A donor with three different masses

The masses along x, y and z are 1, 5/3 and 10. In effective atomic units H = ½p_x² + 0.3p_y² + 0.05p_z² − 1/r. Enclose E, the lowest level with even parity under x → −x, even parity under y → −y and odd parity under z → −z, in the 3D continuum.

Bounds are rounded outwards (lower ones down, upper ones up). Gaps and percentages come from the printed numbers.

Lowering every inverse mass to 0.1 leaves a Coulomb level with n = 2, so E ≥ −1/(2·0.1·2²) ≥ −1.2500. The kinetic energy contains 0.05(p_x² + p_y² + p_z²) and 0.25(p_x² + p_y²). Each can take part of the charge, as a Coulomb problem in 3 and 2 dimensions with n ≥ 2 and 1/2. Shares in the ratio 0.4 : 0.125 give E ≥ −1/1.05 ≥ −0.9524. From above, the trial function r e^(−λr) with nℓ, abs(m) = 2p, 0 has ⟨H⟩ = 0.19λ² − 0.5λ, and λ = 1.3 gives E ≤ −0.3289.

To prove E ≥ ε, show that H − ε has no negative eigenvalue. For a share t of the kinetic energy, write H − ε = [t(p² + λ²)/2 − 1/r] + W. The bracket is diagonal in the Sturmians, which are Coulomb functions with the common exponent λ and ⟨1/r⟩ = 1. Its entries are tλn − 1, with n = radial nodes + ℓ + 1, so only the first few are negative. W is a sum of squares ‖Xψ‖². Projecting each Xψ on a few Sturmians can only lower it, and leaves a finite matrix (Bazley–Fox).

Take t = 0.1, λ = 3.6 and ε = −0.6481, so that W = 0.45p_x² + 0.25p_y² + 0.0001. Drop the last term, which is positive. Let c₁ to c₈ be ψ's coefficients on (nℓ, abs(m)) = (2p, 0), (3p, 0), (4p, 0), (4f, 2), (4f, 0), (5p, 0), (5f, 2), (5f, 0). The bracket is nonnegative on all others, and on these it gives
  −0.28c₁² + 0.08c₂² + 0.44c₃² + 0.44c₄² + 0.44c₅² + 0.8c₆² + 0.8c₇² + 0.8c₈².
Projected on n ≤ 4, the term in p_x² adds
  0.6171(c₁ + (3/8)c₂ − (√10/10)c₃ − (√6/2)c₄ + (3√10/10)c₅ − (3√5/40)c₆ − (√3/4)c₇ + (3√5/20)c₈)²
  + 0.6075(c₂ − (√5/5)c₆ − (2√3/3)c₇ + (2√5/5)c₈)².
The term in p_y² adds
  0.3429(c₁ + (3/8)c₂ − (√10/10)c₃ + (√6/2)c₄ + (3√10/10)c₅ − (3√5/40)c₆ + (√3/4)c₇ + (3√5/20)c₈)²
  + 0.3375(c₂ − (√5/5)c₆ + (2√3/3)c₇ + (2√5/5)c₈)².
The sum has the diagonal 0.680, 1.16, 0.536, 1.88, 1.30, 1.02, 2.24, 1.66. Eliminating c₈ down to c₁ gives the pivots 1.66, 2.18, 0.901, 1.24, 1.70, 0.471, 0.512, 0.0036. With no negative pivots, E ≥ −0.6481.

Now every square is projected on n ≤ N + 1 and ℓ ≤ max ℓ + 1. The upper bound is Rayleigh–Ritz's on n ≤ N, with its own λ, and both are checked in interval arithmetic.
N | max ℓ | functions | λ | t | lower | upper | gap/binding | seconds, given λ
2 | 1 | 1 | 4 | 0.084 | −0.69 | −0.32 | 0.81 | 0.04
3 | 2 | 2 | 3.5 | 0.099 | −0.65 | −0.32 | 0.72 | 0.05
4 | 3 | 5 | 3.5 | 0.082 | −0.507 | −0.420 | 0.19 | 0.04
6 | 5 | 14 | 3 | 0.099 | −0.4665 | −0.4470 | 0.043 | 0.05
8 | 7 | 30 | 3 | 0.099 | −0.4593 | −0.4542 | 0.011 | 0.05
11 | 10 | 70 | 3 | 0.099 | −0.45733 | −0.45601 | 0.0029 | 0.06
15 | 11 | 154 | 4 | 0.057 | −0.45676 | −0.45654 | 4.8e-4 | 0.1
21 | 13 | 336 | 5 | 0.036 | −0.456671 | −0.456636 | 7.7e-5 | 0.3
29 | 16 | 672 | 5 | 0.036 | −0.4566576 | −0.4566507 | 1.5e-5 | 1
The binding energy obeys 0.4566507 ≤ −E ≤ 0.4566576, and relative gaps use its lower end. The earlier lower bounds fall short of the best upper one by 174% (heaviest mass), 109% (split charge) and 42% (the worked projection).

At N = 15 and ε = −0.45676, W = 0.4715p_x² + 0.2715p_y² + 0.0215p_z² + 0.00076. Without the term in p_x², the bound is −0.87; without p_y², the bound is −0.73; without p_z², the bound is −0.58.

Keeping only the lowest angular momenta, at N = 15 and the same λ, with t searched afresh:
max ℓ | its weight in ψ at N = 29 (uncertified) | lower | upper
1 | 0.7851 | −0.66 | −0.32
3 | 0.1768 | −0.500 | −0.422
5 | 0.0315 | −0.4643 | −0.4485
7 | 0.0055 | −0.4582 | −0.4548
9 | 9.6e-4 | −0.45697 | −0.45626

The best Ritz function's moments (uncertified), with the first trial's in brackets, are ⟨1/r⟩ ≈ 0.913 (0.650), ⟨x²⟩ ≈ 1.11 (0.888), ⟨y²⟩ ≈ 0.764 (0.888), ⟨z²⟩ ≈ 0.671 (2.66), ⟨p_x²⟩ ≈ 0.285 (0.338), ⟨p_y²⟩ ≈ 0.404 (0.338) and ⟨p_z²⟩ ≈ 3.86 (1.01).

Other levels, bounded the same way:
sector | level | lower | upper | level − E ≥ | ≤
even in x, even in y, even in z | 1 | −1.12129 | −1.12107 | −0.66464 | −0.66441
even in x, odd in y, even in z | 1 | −0.24325 | −0.24323 | 0.21340 | 0.21343
even in x, odd in y, odd in z | 1 | −0.15564 | −0.15562 | 0.30101 | 0.30104

Varying the mass along z:
mass along z | binding at least | at most
3 | 0.25814 | 0.25815
7 | 0.39066 | 0.39068
10 | 0.45665 | 0.45666
14 | 0.52390 | 0.52408